A few dressed operators in place of all of T1 and T2: 8 electrons in 7 orbitals of formyl fluoride with its O–C bond stretched to 1.35 Å

Formyl fluoride (CHFO, SMILES O=CF), with its O–C bond stretched from 1.17 to 1.35 Å. It lies in the xy plane. Bond lengths in Å: C–H 1.10. We keep 8 electrons in 7 localized RHF/cc-pVDZ orbitals, and freeze the other 16. Filled in the mean field: 1 = σ(C–H), 2 = σ(O–C), 3 = p(O), 4 = πz(O–C). Empty: 5 = πz*(O–C), 6 = σ*(O–C), 7 = σ*(C–H).

H = Σ h_pq E_pq + ½ Σ (pq|rs)(E_pq E_rs − δ_qr E_ps), where E_pq = a_p†a_q + b_p†b_q, and a and b annihilate up and down electrons. Our bounds are for this finite model, defined by these rounded integrals, with h_pq = h_qp, (pq|rs) = (qp|rs) = (rs|pq) and all others zero. Repulsion integrals under 15 were replaced by their mean field. All energies are in millihartree.
h11 = −3586, h22 = −5036, h33 = −4169, h44 = −4045, h55 = −3524, h66 = −3750, h77 = −2643, h12 = −103, h13 = −104, h16 = 168, h17 = −434, h23 = −32, h26 = −368, h27 = 58, h37 = 89, h45 = −326, h67 = 91
(11|11) = 728, (11|22) = 394, (11|33) = 286, (11|44) = 333, (11|55) = 455, (11|66) = 412, (11|77) = 647, (22|22) = 836, (22|33) = 629, (22|44) = 604, (22|55) = 539, (22|66) = 730, (22|77) = 394, (33|33) = 740, (33|44) = 585, (33|55) = 451, (33|66) = 591, (33|77) = 290, (44|44) = 583, (44|55) = 488, (44|66) = 568, (44|77) = 328, (55|55) = 538, (55|66) = 539, (55|77) = 434, (66|66) = 693, (66|77) = 409, (77|77) = 633
(15|15) = 40, (16|16) = 20, (17|17) = 152, (23|23) = 58, (24|24) = 65, (25|25) = 25, (26|26) = 185, (34|34) = 27, (36|36) = 31, (45|45) = 147, (46|46) = 31, (56|56) = 39, (57|57) = 25, (67|67) = 20
(11|16) = 25, (11|17) = 29, (11|23) = 19, (11|26) = −84, (11|27) = 23, (11|37) = 28, (11|45) = −102, (22|13) = 22, (22|16) = −38, (22|17) = 93, (22|26) = 69, (22|27) = −30, (22|37) = −17, (22|45) = 52, (33|13) = 17, (33|16) = −32, (33|17) = 45, (33|26) = 158, (33|27) = −21, (33|37) = −53, (33|45) = 157, (44|16) = −27, (44|17) = 64, (44|26) = 89, (44|27) = −16, (44|37) = −30, (44|45) = 107, (55|17) = 105, (55|26) = −22, (55|45) = −24, (66|13) = 16, (66|16) = −26, (66|17) = 99, (66|26) = 55, (66|27) = −25, (66|37) = −19, (66|45) = 43, (77|16) = 22, (77|26) = −79, (77|27) = 18, (77|37) = 28, (77|45) = −88
(14|15) = −21, (14|57) = −15, (15|24) = −18, (15|56) = −18, (15|57) = 28, (17|26) = −34, (17|45) = −33, (17|67) = 17, (23|36) = 29, (23|67) = −15, (24|56) = 43, (25|46) = 26, (26|37) = −32, (26|45) = 127, (26|67) = −15, (34|35) = 16, (37|45) = −29

Can we bound the energy E of the lowest singlet to within 1 with a few well-chosen sums of cubic operators? The variational 2-RDM (two-electron reduced density matrix) lower bound, or bootstrap, is a semidefinite program. Its unknowns are the one- and two-body moments (expectation values), and it minimizes ⟨H⟩ under conditions that the true state meets. The moments that it finds, the minimizer, need not be those of any state. They can be taken real, and averaged over spin rotations and the changes of orbitals' signs that leave H unchanged. We start with the sum rules ⟨N⟩ = 8, ⟨E_pq N⟩ = 8⟨E_pq⟩ and ⟨S²⟩ = 0, and with ⟨O†O⟩ ≥ 0 for every O that removes two electrons (the P condition), adds two (Q) or moves one (G). The three-index conditions T1 and T2 are large, so we impose them only on a few chosen operators, such as eigenvectors of their matrices at the current minimizer. Each can give a separate inequality, or a row of a small matrix, which covers their combinations too. At each step we try further conditions, shortlist them by their results, and from that list keep the cheapest that meets the target, or else the cheapest that gains at least three quarters as much as the best.

For orbital 1, say, α1 = a1†a1, β1 = b1†b1, α1′ = 1 − α1, n1 = E11, m1 = 2 − n1, S1 is its spin, and d1 projects on double occupation. A configuration lists the number of electrons in each orbital. The upper bound comes from a truncated configuration-interaction (CI) trial state, here multireference CISD (up to two electrons moved from 2222000, 2220200 or 2121110), at −19850.75. Its main configurations, with their weights rounded down, are 2222000 92.6%, 2220200 3.3%, 2121110 1.2%, 2221100 0.83%, 0222002 0.63%, 2022020 0.44%. We build several such states with the help of full CI, which is affordable here, and pick one with a small error. Full CI also guides the search, by showing how much is left to gain. Numbers are computed in floating point unless they are called proved. Proved bounds are rounded outwards. Unproved energies and gains can be off by 1 in their last digit, as we round them so that they add up. Working uses the printed numbers, an expectation value given without working uses the unrounded moments, and a 0 may be a small number rounded.

Step 1. P, Q and G give −19860.47, which leaves a gap of 9.72. We show a few of the moments, rounded, in units of 10⁻⁴. We mostly pick ones that differ a lot from the trial state's, or that a test below depends on.
moment | meaning | trial state | minimizer
m3 | holes in p(O) | 35 | 127
n5 | electrons in πz*(O–C) | 955 | 1209
m1n5 | holes in σ(C–H) times electrons in πz*(O–C) | 49 | 307
m1n7 | holes in σ(C–H) times electrons in σ*(C–H) | 284 | 396
n6n7 | electrons in σ*(O–C) times electrons in σ*(C–H) | 14 | 210
E54² | a pair from πz(O–C) to πz*(O–C) | −3593 | −3861
E62² | a pair from σ(O–C) to σ*(O–C) | −1362 | −1551
Against the trial state, the minimizer changes the terms of H that move no electrons by +16.5. Among the others, it saves most on moving a pair from πz(O–C) to πz*(O–C) (−3.9), then a pair from σ(O–C) to σ*(O–C) (−3.5), then a pair from σ(C–H) to σ*(C–H) (−3.2).
With K = n5 + n6 + n7 electrons excited, ⟨K(K − 1)⟩/⟨K⟩ would be 1 for double excitations alone. It is 1.00 in the trial state and 1.59 in the minimizer, whose excitations come in larger bunches.

Erdahl's T1 condition is ⟨O†O + OO†⟩ ≥ 0 for any sum O of products of three annihilators. The three-body terms cancel. T2 is like T1, but for products of a creator followed by two annihilators.
We count one eigenvector for each spin multiplet, and mark the quartets with a star. T1's lowest eigenvalues are −62, −56, −52, −50, −46, −44, −39, −37. T2's lowest eigenvalues are −106, −104, −97, −96, −90, −81, −79, −76.

To find the numbered tests, we scan thousands of simple three-index inequalities at the minimizer, and pick a few that it breaks, favouring short ones with a large estimated gain.

(1) This tests the amplitude for moving two electrons from p(O) and σ*(O–C) to σ(O–C) and σ*(C–H) with the T2 operators u = a6†a1a7, v = a2†a1a3 and w = β5a7, writing (u,v) for ⟨u†v + vu†⟩.
(u,u) = ⟨α1α6′α7 + α1′α6α7′⟩ = ⟨α7 + α1′α6 − α1′α7 − α6α7⟩ = 107 + 51 − 100 − 58 = 0
(v,v) = ⟨α1α2′α3 + α1′α2α3′⟩ = ⟨α2′ − α1′α2′ + α1′α3′ − α2′α3′⟩ = 142 − 36 + 38 − 13 = 131
(w,w) = ⟨β5α7 + β5α7′⟩ = ⟨β5⟩ = 605
(u,v) = ⟨a2†a7†a6a3⟩ = 44
(u,w) = ⟨a6†a1β5⟩ = −90
(v,w) = 0
For O = 9u − 3v + w, (O,O) = 81(0) + 9(131) + 605 − 54(44) + 18(−90) − 6(0) = −2212, which is impossible. The trial state gives 939.

T2′ extends T2 by letting each of its two squares add its own single annihilators, on any of the same orbitals, to O. Three sets in braces give the orbitals for each of O's three factors. Hastings's perturbative operators are [T, a_p] for empty p and [T†, a_p] for filled p, where T = ½ Σ (pi|qj) E_pi E_qj/(ε_i + ε_j − ε_p − ε_q), over filled i, j and empty p, q, has the double excitations of first-order perturbation theory, and ε is the diagonal of the Fock matrix.
A condition's cost is its number of Lagrange multipliers: one for an equation or inequality, and r(r + 1)/2 for each spin block with r rows, which makes 3724 for P, Q and G. Its gain is the rise in the bound when we add it and solve again.
To search for good orbitals for a type of condition, we estimate the gains of many choices, solve with up to three of the most promising, and list the best. Other candidates may just take the orbitals of a numbered test. In all we solve with 14 conditions, and list 12.
condition | cost | gain
lowest T1 eigenvector | 1 | 0.70
lowest T2 eigenvector | 1 | 1.40
6 lowest T1 eigenvectors as separate inequalities | 6 | 1.37
6 lowest T2 eigenvectors as separate inequalities | 6 | 1.76
(1) with any coefficients | 6 | 0.45
12 lowest T1 eigenvectors as separate inequalities | 12 | 1.75
12 lowest T2 eigenvectors as separate inequalities | 12 | 2.07
6 lowest T1 eigenvectors as one matrix | 21 | 1.54
6 lowest T2 eigenvectors as one matrix | 21 | 1.89
T1 on {7}{1,3,5}{1,3,5} | 51 | 0.66
T2′ on the commutators [H, a_p] | 231 | 0.00
T2′ on the perturbative operators | 231 | 0.28
We keep the 6 lowest T2 eigenvectors as separate inequalities, and the gap falls to 7.96.

Step 2.
moment | meaning | trial state | minimizer
n5 | electrons in πz*(O–C) | 955 | 1168
m1n7 | holes in σ(C–H) times electrons in σ*(C–H) | 284 | 364
m3n7 | holes in p(O) times electrons in σ*(C–H) | 27 | 72
S3·S5 | spin correlation of p(O) and πz*(O–C) | 0 | −43
E54 | an electron from πz(O–C) to πz*(O–C) | −979 | −1005
⟨K(K − 1)⟩/⟨K⟩ is 1.26, against 1.00 in the trial state.

T1's lowest eigenvalues are −32, −31, −27, −26, −26, −24, −23, −20. T2's lowest eigenvalues are −58, −55, −50, −49, −47, −44, −43, −41. The lowest eigenvector of T2 begins 0.47 a4†a5b4 + 0.34 a5†b5a5 + 0.33 b4†b5b4 − 0.26 a7†b7a5 − 0.25 b5†b5b4. These terms carry 58% of its weight, and on their own give ⟨O†O + OO†⟩ = 1292, so the small terms are what makes it negative.

(2) This tests the amplitude for moving an electron from σ(C–H) to p(O) with the T1 operators u = b1a3a7, v = a1b1a7 and w = a4b4a7.
(u,u) = ⟨β1α3α7 + β1′α3′α7′⟩ = ⟨α7 + β1′α3′ − β1′α7 − α3′α7⟩ = 99 + 9 − 89 − 27 = −8, which is already impossible
(v,v) = ⟨α1β1α7 + α1′β1′α7′⟩ = ⟨α7 + α1′β1′ − α1′α7 − β1′α7⟩ = 99 + 96 − 93 − 89 = 13
(w,w) = ⟨α4β4α7 + α4′β4′α7′⟩ = ⟨α7 + α4′β4′ − α4′α7 − β4′α7⟩ = 99 + 412 − 19 − 22 = 470
(u,v) = ⟨a3†a1β1′ − a3†a1α7⟩ = 7 − (−6) = 13
(u,w) = ⟨−a4†b4†b1a3⟩ = 6
(v,w) = ⟨a4†b4†b1a1⟩ = 72
For O = 11u − 7v + w, (O,O) = 121(−8) + 49(13) + 470 − 154(13) + 22(6) − 14(72) = −2739, which is impossible. The trial state gives 540. Mixing in 2739/3279 ≈ 84% of the trial state would repair it, so alone it can close at most that much of the gap.

We solve with 12 conditions, and list 10.
condition | cost | gain
lowest T1 eigenvector | 1 | 0.47
lowest T2 eigenvector | 1 | 0.44
(2) alone | 1 | 0.38
6 lowest T1 eigenvectors as separate inequalities | 6 | 1.25
6 lowest T2 eigenvectors as separate inequalities | 6 | 1.03
6 lowest T1 eigenvectors as one matrix | 21 | 1.43
6 lowest T2 eigenvectors as one matrix | 21 | 1.15
T2 on {2,6}†{1}{1,3,7} | 65 | 0.43
12 lowest T1 eigenvectors as one matrix | 67 | 1.76
6 lowest T2 eigenvectors in one matrix with those kept | 78 | 1.28
We keep the 6 lowest T1 eigenvectors as one matrix, and the gap falls to 6.53.

Step 3.
moment | meaning | trial state | minimizer
d6 | σ*(O–C) doubly occupied | 57 | 79
m4 | holes in πz(O–C) | 949 | 1060
n5 | electrons in πz*(O–C) | 955 | 1106
S2·S4 | spin correlation of σ(O–C) and πz(O–C) | −51 | −70
E54² | a pair from πz(O–C) to πz*(O–C) | −3593 | −3794
⟨K(K − 1)⟩/⟨K⟩ is 1.24, against 1.00 in the trial state.

T1's lowest eigenvalues are −26, −24, −23, −22, −21, −18, −17, −16*. T2's lowest eigenvalues are −38, −37, −36, −35, −32, −31, −31, −31.

(3) This tests the spins and occupations of σ(O–C), πz(O–C) and σ*(O–C) with the T2 operators u = b2†a2a4, v = b6†a4a6 and w = b6†a5a6.
(u,u) = ⟨α2β2′α4 + α2′β2α4′⟩ = ⟨β2′ − α2′β2′ + α2′α4′ − β2′α4′⟩ = 138 − 60 + 18 − 65 = 31
(v,v) = ⟨α4α6β6′ + α4′α6′β6⟩ = ⟨α6 − α4′α6 + α4′β6 − α6β6⟩ = 150 − 38 + 61 − 79 = 94
(w,w) = ⟨α5α6β6′ + α5′α6′β6⟩ = ⟨β6 + α5α6 − α5β6 − α6β6⟩ = 150 + 38 − 80 − 79 = 29
(u,v) = ⟨a2†b6†b2a6⟩ = 60
(u,w) = 0
(v,w) = ⟨a5†a4α6 − a5†a4β6⟩ = 14 − 6 = 8
For O = 6u − 4v + w, (O,O) = 36(31) + 16(94) + 29 − 48(60) + 12(0) − 8(8) = −295, which is impossible. The trial state gives 88.

We solve with 13 conditions, and list 11.
condition | cost | gain
6 lowest T1 eigenvectors as separate inequalities | 6 | 0.57
6 lowest T2 eigenvectors as separate inequalities | 6 | 0.83
(3) with any coefficients | 6 | 0.13
12 lowest T1 eigenvectors as separate inequalities | 12 | 0.86
6 lowest T1 eigenvectors as one matrix | 21 | 0.69
6 lowest T2 eigenvectors as one matrix | 21 | 1.06
12 lowest T2 eigenvectors as one matrix | 67 | 1.34
6 lowest T1 eigenvectors in one matrix with those kept | 78 | 0.83
6 lowest T2 eigenvectors in one matrix with those kept | 78 | 1.24
T2 on {1,4,5}†{1}{5,7} | 99 | 0.11
T2′ on the commutators [H, a_p] | 231 | 0.00
We keep the 6 lowest T2 eigenvectors as one matrix, and the gap falls to 5.47.

Step 4.
moment | meaning | trial state | minimizer
m4 | holes in πz(O–C) | 949 | 1062
n5 | electrons in πz*(O–C) | 955 | 1097
m1n7 | holes in σ(C–H) times electrons in σ*(C–H) | 284 | 332
E54² | a pair from πz(O–C) to πz*(O–C) | −3593 | −3763
E62² | a pair from σ(O–C) to σ*(O–C) | −1362 | −1515
Against the trial state, the minimizer changes the terms of H that move no electrons by +9.5. Among the others, it saves most on moving a pair from σ(O–C) to σ*(O–C) (−2.8), then a pair from πz(O–C) to πz*(O–C) (−2.5), then an electron from πz(O–C) to πz*(O–C) (−1.9).
⟨K(K − 1)⟩/⟨K⟩ is 1.18, against 1.00 in the trial state.

T1's lowest eigenvalues are −24, −19, −19, −18, −16, −14, −14, −13. T2's lowest eigenvalues are −36, −35, −32, −30, −29, −28, −27, −27. The lowest eigenvector of T2 begins 0.32 b5†b5b4 − 0.26 a6†b6a4 + 0.26 a5†a5b4 − 0.21 a1†a4b1 + 0.18 a4†b5a5. These terms carry 31% of its weight, and on their own give ⟨O†O + OO†⟩ = 85.

(4) This tests the amplitude for moving a pair from πz(O–C) to πz*(O–C) with the T1 operators u = a1a7b7, v = a1a5b5 and w = a1a4b4.
(u,u) = ⟨α1α7β7 + α1′α7′β7′⟩ = ⟨α1′ − α1′α7 − α1′β7 + α7β7⟩ = 90 − 86 − 80 + 77 = 1
(v,v) = ⟨α1α5β5 + α1′α5′β5′⟩ = ⟨α1′ − α1′α5 − α1′β5 + α5β5⟩ = 90 − 23 − 27 + 401 = 441
(w,w) = ⟨α1α4β4 + α1′α4′β4′⟩ = ⟨1 − α1′ − α4′ − β4′ + α1′α4′ + α1′β4′ + α4′β4′⟩ = 10000 − 90 − 531 − 531 + 8 + 15 + 395 = 9266
(u,v) = ⟨a7†b7†b5a5⟩ = 14
(u,w) = ⟨a7†b7†b4a4⟩ = 38
(v,w) = ⟨a5†b5†b4a4⟩ = −1881
For O = 16u − 5v − w, (O,O) = 256(1) + 25(441) + 9266 − 160(14) − 32(38) + 10(−1881) = −1719, which is impossible. The trial state gives 909. So alone it can close at most 1719/2628 ≈ 65% of the gap.

Eigenvectors halfway to the trial state are taken at the mean of its moments and the minimizer's.
We solve with 12 conditions, and list 10.
condition | cost | gain
(4) alone | 1 | 0.05
6 lowest T1 eigenvectors as separate inequalities | 6 | 0.40
6 lowest T2 eigenvectors as separate inequalities | 6 | 0.57
6 lowest T1 eigenvectors halfway to the trial state as one matrix | 16 | 0.54
6 lowest T1 eigenvectors as one matrix | 21 | 0.44
6 lowest T2 eigenvectors as one matrix | 21 | 0.65
6 lowest T2 eigenvectors halfway to the trial state as one matrix | 21 | 0.94
T2 on {2,6}†{4}{2,6} | 46 | 0.16
6 lowest T1 eigenvectors in one matrix with those kept | 78 | 0.51
6 lowest T2 eigenvectors in one matrix with those kept | 171 | 0.82
We keep the 6 lowest T2 eigenvectors halfway to the trial state as one matrix, and the gap falls to 4.53.

Step 5. The unit is now 10⁻⁵.
moment | meaning | trial state | minimizer
m3 | holes in p(O) | 345 | 874
m1n7 | holes in σ(C–H) times electrons in σ*(C–H) | 2842 | 3275
m3n7 | holes in p(O) times electrons in σ*(C–H) | 267 | 793
S3·S5 | spin correlation of p(O) and πz*(O–C) | −3 | −297
E62² | a pair from σ(O–C) to σ*(O–C) | −13621 | −15020
⟨K(K − 1)⟩/⟨K⟩ is 1.17, against 1.00 in the trial state.

T1's lowest eigenvalues are −176, −165, −144, −141, −132, −124, −117, −102. T2's lowest eigenvalues are −294, −291, −268, −265, −259, −241, −237, −236.

(5) This tests a diagonal element of T1 on σ(C–H), p(O) and σ*(C–H), with u = a1a3a7.
(u,u) = ⟨α1α3α7 + α1′α3′α7′⟩ = ⟨α7 + α1′α3′ − α1′α7 − α3′α7⟩ = 992 + 89 − 847 − 275 = −41, which is impossible. The trial state gives 10.4. So alone it can close at most 41/51.4 ≈ 80% of the gap.

We solve with 12 conditions, and list 10.
condition | cost | gain
lowest T2 eigenvector | 1 | 0.20
(5) alone | 1 | 0.02
6 lowest T1 eigenvectors as separate inequalities | 6 | 0.26
6 lowest T2 eigenvectors as separate inequalities | 6 | 0.35
12 lowest T1 eigenvectors as separate inequalities | 12 | 0.33
6 lowest T1 eigenvectors as one matrix | 21 | 0.30
6 lowest T2 eigenvectors as one matrix | 21 | 0.39
T1 on {3}{1,6}{1,7} | 34 | 0.03
6 lowest T1 eigenvectors in one matrix with those kept | 78 | 0.41
6 lowest T2 eigenvectors in one matrix with those kept | 300 | 0.63
We keep the 6 lowest T2 eigenvectors in one matrix with those kept, and the gap falls to 3.90.

Step 6.
moment | meaning | trial state | minimizer
m3 | holes in p(O) | 345 | 735
n5 | electrons in πz*(O–C) | 9550 | 10421
m2n5 | holes in σ(O–C) times electrons in πz*(O–C) | 1630 | 1806
m2n6 | holes in σ(O–C) times electrons in σ*(O–C) | 3412 | 3906
E62² | a pair from σ(O–C) to σ*(O–C) | −13621 | −14719

T1's lowest eigenvalues are −119, −108, −108, −81*, −81, −75, −72, −64. T2's lowest eigenvalues are −174, −158, −149, −147, −144, −144, −139, −134. The lowest eigenvector of T2 begins 0.42 b5†b5b4 + 0.29 a2†a5b2 + 0.24 a5†a5b4 + 0.24 a4†b4a4 − 0.22 a2†b5a2. These terms carry 42% of its weight, and on their own give ⟨O†O + OO†⟩ = 12869.

(6) This tests the amplitude for moving an electron from σ(C–H) to σ*(O–C) with the T1 operators u = a2a5a6 and v = a1a2a5.
(u,u) = ⟨α2α5α6 + α2′α5′α6′⟩ = ⟨α2′ − α2′α5 − α2′α6 + α5α6⟩ = 1335 − 324 − 1286 + 242 = −33, which is already impossible
(v,v) = ⟨α1α2α5 + α1′α2′α5′⟩ = ⟨α5 + α1′α2′ − α1′α5 − α2′α5⟩ = 5211 + 95 − 125 − 324 = 4857
(u,v) = ⟨−a6†a1α2′ + a6†a1α5⟩ = −3 + (−266) = −269
For O = 18u + v, (O,O) = 324(−33) + 4857 + 36(−269) = −15519, which is impossible. The trial state gives 2234.

condition | cost | gain
lowest T1 eigenvector | 1 | 0.15
(6) with any coefficients | 3 | 0.04
6 lowest T1 eigenvectors as separate inequalities | 6 | 0.33
6 lowest T2 eigenvectors as separate inequalities | 6 | 0.38
12 lowest T2 eigenvectors as separate inequalities | 12 | 0.41
6 lowest T1 eigenvectors as one matrix | 16 | 0.34
6 lowest T2 eigenvectors as one matrix | 21 | 0.41
T2 on {2,4}†{2}{5,6} | 46 | 0.07
6 lowest T1 eigenvectors in one matrix with those kept | 67 | 0.36
6 lowest T2 eigenvectors in one matrix with those kept | 465 | 0.57
We keep the 6 lowest T2 eigenvectors in one matrix with those kept, and the gap falls to 3.33.

We stop here, at our limit of six steps.

These six additions cost 834, and fall short of the target. Leaving out each addition in turn would lose 0.00, 0.25, 0.00, 0.00, 0.00 and 0.57. For comparison, P, Q and G would leave 3.62 with all of T1 at a cost of 6958, or 0.83 with all of T2′ at a cost of 74781.

For the conditions that we kept, the Lagrange multipliers write H as a constant plus terms with nonnegative expectation values (a sum-of-squares certificate, too long to print). Rounding them and the trial state, checking in exact arithmetic and rounding the result outwards proves −19854.08 ≤ E ≤ −19850.74.
Evaluating the certificate in the trial state shows where the remaining gap is, rounded so as to add up: 0.23 in P, 0.40 in Q, 1.24 in G, 0.17 in step 2's addition, 0.27 in step 5's addition and 1.02 in step 6's addition. The other conditions have under 0.01 each. Full CI gives −19851.23, so 0.48 of the gap is the trial state's own error.